Barta's bound for the Heisenberg model on a 14-site fragment of the honeycomb lattice

For 14 spins 1/2, H = Σ Sᵢ·Sⱼ over 15 bonds: 1–3, 2–3, 2–4, 3–5, 4–7, 5–6, 5–8, 7–8, 7–9, 8–10, 9–12, 10–11, 10–13, 12–13, 13–14. Bound the lowest energy E with total Sᶻ = 0, and the step from E to the lowest energy with Sᶻ = 1.

Bounds are rounded outwards (lower ones down, upper ones up) unless marked “about”. Errors and the step's range come from the printed bounds.

Rotating the sublattice {1,2,5,7,10,12,14} by π about z (Marshall) makes every exchange element −1/2, so E ≥ min Hψ/ψ for any ψ > 0 on the 3432 configurations with 7 spins down. By Lieb–Mattis the ground state has spin (7 − 7)/2 = 0, so E is its energy. If a counts antiparallel bonds, ψ = 1 has Hψ/ψ = 3.75 − a. As a is at most 15 and averages 15×2×7×7/(14×13) = 105/13, −11.25 ≤ E ≤ −4.326.

Take ψ = tᵃ with t = 1.34. Exchanging an antiparallel bond's spins adds −½t^(the change in a) to the diagonal energy. The worst configuration at each a:
a | configurations | down spins of the worst | Hψ/ψ
15 | 2 | {3,4,6,8,9,11,13} | −3.75 − ½(6t⁻² + 4t⁻³ + 5t⁻⁴) ≥ −7.028
13 | 32 | {3,4,6,8,9,10,13} | −2.75 − ½(t² + 1 + t⁻¹ + 6t⁻² + 3t⁻³ + t⁻⁴) ≥ −6.971
12 | 52 | {1,2,4,5,9,10,13} | −2.25 − ½(t + 3 + 3t⁻¹ + 4t⁻² + t⁻⁴) ≥ −6.809
11 | 258 | {1,2,6,7,9,10,13} | −1.75 − ½(t² + 6 + 3t⁻¹ + t⁻²) ≥ −7.046
10 | 412 | {1,2,6,7,8,10,13} | −1.25 − ½(2t² + 2t + 3 + 2t⁻¹ + t⁻²) ≥ −6.911
9 | 646 | {1,4,6,7,9,11,13} | −0.75 − ½(t⁴ + 3t² + 2 + 2t⁻² + t⁻³) ≥ −6.821
8 | 752 | {1,4,6,7,8,10,13} | −0.25 − ½(t³ + 4t² + t + 2) ≥ −6.715
7 | 572 | {2,3,5,8,10,12,13} | 0.25 − ½(t⁴ + 6t²) ≥ −6.749
6 | 412 | {2,3,5,6,9,11,12} | 0.75 − ½(t⁴ + 2t³ + 3t²) ≥ −5.962
5 | 226 | {1,3,5,7,8,9,12} | 1.25 − ½(t⁴ + 3t³ + t²) ≥ −4.870
4 | 52 | {4…8,10,11} | 1.75 − ½(2t⁴ + t³ + t²) ≥ −3.576
3 | 16 | {1,3,5,6,8,10,11} | 2.25 − ½(2t⁴ + t³) ≥ −2.178
So E ≥ −7.046. Raising t worsens the row a = 11, and lowering it a = 15. Numerically, those values of a hold 31% and 11% of the true state's weight.

For comparison, H is the sum of the stars of 1, 2 and 3 bonds around {1,2,5,7,10,12,14}, with the minima −(1 + 2)/4, −(2 + 2)/4 and −(3 + 2)/4, so E ≥ −2×0.75 − 2×1 − 3×1.25 = −7.25.

The eigenvector certifies −6.27190 ≤ E ≤ −6.27189. Barta's and Rayleigh's bounds, each optimized, with parameters counted after symmetry and errors relative to that upper end:
  tᵃ (1 parameter): −7.046 (12%) and −5.915 (5.7%)
  a factor per bond (8 parameters): −6.734 (7.4%) and −6.109 (2.6%)
  + pairs at distance 2 (20 parameters, 0.2 s): −6.626 (5.6%) and −6.149 (2.0%)
  + all pairs (41 parameters, 0.2 s): −6.468 (3.1%) and −6.244 (0.44%)
Rayleigh's best t is about 1.576, and at its unrounded value Barta's bound is about −10.3.

With 6 spins down, such functions give [−6.264, −5.938]. So by them alone the singlet–triplet gap lies between −6.264 + 6.244 = −0.02 and −5.938 + 6.468 = 0.53, which doesn't even show its sign. That sector's eigenvector certifies [−5.98041, −5.98040], and the two eigenvectors narrow the difference to [0.29148, 0.2915].